Spin conditions in density-matrix bounds: MgSiH₂ with Mg–Si at 5.1 Å, (4e, 6o)

The model geometry is Cs, with these bond lengths in Å: Mg–Si 2.56; each Si–H 1.55. Angles: H1–Si–H2 91°, H1–Si–Mg 79°. From there Mg–Si is set to 5.1 Å, the pieces moving rigidly. H is the Coulomb Hamiltonian of 4 electrons in the 6 natural orbitals of a CASSCF/cc-pVDZ solution, averaged equally over ³A′ and ¹A′, with 12 inner orbitals (9 a′, 3 a″) kept full. This finite model is defined by its integrals in double precision, and its lower bounds say nothing about the continuum.

Orbitals (Cs labels; main atomic weights; outer means beyond the valence shells):
1 (a′): Mg 3s
2 (a′): on Si; Si 3p 54%, Si 3s 38%
3 (a′): Si 3p
4 (a′), 5 (a″): Mg 3p
6 (a′): outer

The determinant Φ with occupations |211000⟩ and unpaired spins up lies at −489.5969 hartree. E is H's lowest triplet eigenvalue, in millihartree (mEh) from there, and −E will be called the correlation energy. How much does each way of imposing the spin tighten the lower bound, and can the bounds order the triplet and the singlet of this H?

Energy bounds are rounded outwards (lower ones down, upper ones up). The gaps and percentages that follow come from the printed numbers, and are rounded up where marked ≤.

⟨H⟩ is linear in the one- and two-electron density matrices (the moments), so its minimum under conditions that every state obeys is a lower bound, here certified in interval arithmetic. The minimizing moments are called the optimum. With annihilators a, occupations n = a†a and their total N, ⟨B†B⟩ ≥ 0 for any linear combination B of monomials aa (D), a†a† (Q) or a†a (G). For aaa (T1) or a†aa (T2), the three-electron terms cancel in ⟨B†B + BB†⟩ ≥ 0. T2′ is ⟨B†B + CC†⟩ ≥ 0, where C is of type a†aa and B adds single annihilators to it.

Full CI (55 ³A′ functions) gives a state Ψ with the leading weights |211000⟩ 0.937, |011020⟩ 0.030, |011200⟩ 0.030, |201001⟩ 0.0023, |012100⟩ 0.00033 and occupations 1.880, 0.998, 1.000, 0.060, 0.060, 0.002. Ψ proves E ≤ −24.566 and is numerically exact, so a lower bound's gap to that is its own slack. The lowest singlet (¹A′, led by |220000⟩ 0.895, |202000⟩ 0.039) is at most −68.862 and the lowest quintet (⁵A″, led by |111010⟩ 0.9975, |101011⟩ 0.0024) is at most 82.3.

With only ⟨X(N − 4)⟩ = 0, for X = 1 or a†a, every spin is admitted, so the singlet caps the bound at −68.862. ⟨X(S_z − 1)⟩ = 0 admits every S ≥ 1. ⟨S²⟩ = 2 on spin-averaged moments admits mixtures, such as 2/3 singlet and 1/3 quintet (2/3×0 + 1/3×6 = 2). Those trial states give 2/3×(−68.862) + 1/3×82.3 ≈ −18.5, which is above E, so this mixture does no harm. One can also fix ⟨S²⟩ together with any S_z of the triplet. In the top component, S_z = 1, which is Ψ's and has 3 ↑ and 1 ↓ electrons, ⟨S₋S₊⟩ = 2 − 1×2 = 0, so ⟨XS₊⟩ = 0 as well.

Lower bounds on E, with gaps over the correlation energy:
imposed | moments | DQG | DQG+T1 | DQG+T1+T2′ | seconds | ⟨S²⟩ at DQG
no spin | 237 | −69.3 (182%) | −69.0 (181%) | −68.9 (180%) | 0.06/0.1/0.6 | 0.01
S², averaged | 237 | −32.57 (33%) | −28.44 (16%) | −24.586 (0.081%) | 0.06/0.1/0.6 | 2.00
S_z = 1 alone | 578 | −24.578 (0.049%) | −24.569 (0.012%) | −24.567 (≤ 0.0041%) | 0.7/0.8/3.0 | 2.00
S², S_z = 0 | 578 | −32.41 (32%) | −28.19 (15%) | −24.574 (0.033%) | 0.2/0.4/2.6 | 2.00
S², S_z = 1, S₊ | 578 | −24.577 (0.045%) | −24.569 (0.012%) | −24.567 (≤ 0.0041%) | 0.3/0.5/3.9 | 2.00

The top component closes 99.9% of the averaged DQG gap. In a true triplet, the projection theorem gives that component's n↑, n↓ = n/2 ± 1/2 ⟨s·S⟩ for an orbital with occupation n and spin s. At the DQG optima (uncertified):
orbital | n↑, n↓ in Ψ | top component | averaged n | averaged ⟨s·S⟩ | implied n↑, n↓
1 | 0.940, 0.940 | 0.940, 0.940 | 1.770 | 0.161 | 0.966, 0.805
2 | 0.998, 0.000 | 0.998, 0.000 | 1.228 | 0.854 | 1.041, 0.187
3 | 1.000, 0.000 | 1.000, 0.000 | 0.785 | 0.868 | 0.827, −0.042
4 | 0.030, 0.030 | 0.030, 0.030 | 0.103 | 0.055 | 0.079, 0.024
5 | 0.030, 0.030 | 0.030, 0.030 | 0.106 | 0.058 | 0.082, 0.024
6 | 0.002, 0.000 | 0.002, 0.000 | 0.007 | 0.004 | 0.006, 0.002
No triplet has n₂↑ = 1.041 or n₃↓ = −0.042.

Even in the top component, the DQG optimum violates T1, for example on orbitals 1 [Mg 3s] and 4, 5 [Mg 3p]. For B = a₅↓a₄↑a₁↑ (braces are anticommutators), {B†, B} = n₁↑n₄↑n₅↓ + (1−n₁↑)(1−n₄↑)(1−n₅↓) = 1 − n₁↑ − n₄↑ − n₅↓ + n₁↑n₄↑ + n₁↑n₅↓ + n₄↑n₅↓ has the mean 0.000001 in Ψ, but −0.000005 in that optimum. Alone, this inequality gains next to nothing.

There too, the DQG optimum violates T2, for example on orbitals 1 [Mg 3s], 2 [on Si], 3 [Si 3p], 4 [Mg 3p] and 6 [outer]. Take B₁ = a†₁↓a₆↑a₄↑, B₂ = a†₁↓a₃↑a₂↑ and B₃ = a†₁↓a₆↑a₃↑.
rounded mean of | Ψ | DQG
{B₁†, B₁} = (1−n₁↓)n₄↑n₆↑ + n₁↓(1−n₄↑)(1−n₆↑) = n₁↓ − n₁↓n₄↑ − n₁↓n₆↑ + n₄↑n₆↑ | 0.937340 | 0.937336
{B₂†, B₂} = (1−n₁↓)n₂↑n₃↑ + n₁↓(1−n₂↑)(1−n₃↑) | 0.059915 | 0.059925
{B₃†, B₃} = (1−n₁↓)n₃↑n₆↑ + n₁↓(1−n₃↑)(1−n₆↑) | 0.000191 | 0.000170
{B₁†, B₂} = [(1−n₁↓) + n₁↓]a†₄↑a†₆↑a₃↑a₂↑ = a†₄↑a†₆↑a₃↑a₂↑ | −0.004689 | −0.006236
{B₁†, B₃} = [(1−n₁↓)n₆↑ − n₁↓(1−n₆↑)]a†₄↑a₃↑ = −(n₁↓ − n₆↑)a†₄↑a₃↑ | −0.006795 | −0.006715
{B₂†, B₃} = −[(1−n₁↓)n₃↑ − n₁↓(1−n₃↑)]a†₂↑a₆↑ = (n₁↓ − n₃↑)a†₂↑a₆↑ | 0.002938 | 0.002948
For B = B₁ − 5B₂ + 104B₃, the last column gives ⟨B†B + BB†⟩ = 0.937336 + 25×0.059925 + 10816×0.000170 + 10×0.006236 − 208×0.006715 − 1040×0.002948 = −0.126099, against 0.079081 in Ψ. Alone, this 3×3 block gives E ≥ −24.575, closing 18% of the gap.

With averaged moments, the DQG optimum violates T1, for example on orbitals 1 [Mg 3s], 2 [on Si] and 4 [Mg 3p]. Take B₁ = a₄↑a₂↑a₁↓ and B₂ = a₄↑a₂↓a₁↑.
rounded mean of | averaged Ψ | DQG
{B₁†, B₁} = n₁↓n₂↑n₄↑ + (1−n₁↓)(1−n₂↑)(1−n₄↑) = 1 − n₁↓ − n₂↑ − n₄↑ + n₁↓n₂↑ + n₁↓n₄↑ + n₂↑n₄↑ | 0.015 | 0.020
{B₂†, B₂} = n₁↑n₂↓n₄↑ + (1−n₁↑)(1−n₂↓)(1−n₄↑) | 0.015 | 0.005
{B₁†, B₂} = [n₄↑ + (1−n₄↑)]a†₁↓a†₂↑a₂↓a₁↑ = a†₁↓a†₂↑a₂↓a₁↑ | 0.000 | 0.038
In the last column the cross term's size exceeds the Cauchy–Schwarz limit √(0.020×0.005) = 0.010. For B = B₁ − B₂, ⟨B†B + BB†⟩ = 0.020 + 0.005 − 2×0.038 = −0.051, against 0.030 in the averaged Ψ.

The singlet is bounded with averaged moments and ⟨S²⟩ = 0. With the top component's bounds and the two trial energies, that encloses its height above the triplet.
conditions | singlet ≥ | at least | at most
DQG | −69.099 | −69.099 − (−24.566) = −44.533 | −68.862 − (−24.577) = −44.285
DQG+T1 | −68.949 | −68.949 − (−24.566) = −44.383 | −68.862 − (−24.569) = −44.293
DQG+T1+T2′ | −68.863 | −68.863 − (−24.566) = −44.297 | −68.862 − (−24.567) = −44.295
DQG proves that the singlet is the lower of the two in these orbitals, and the last rung pins the splitting to a width of 0.002, or 0.0045% of the trial energies' difference.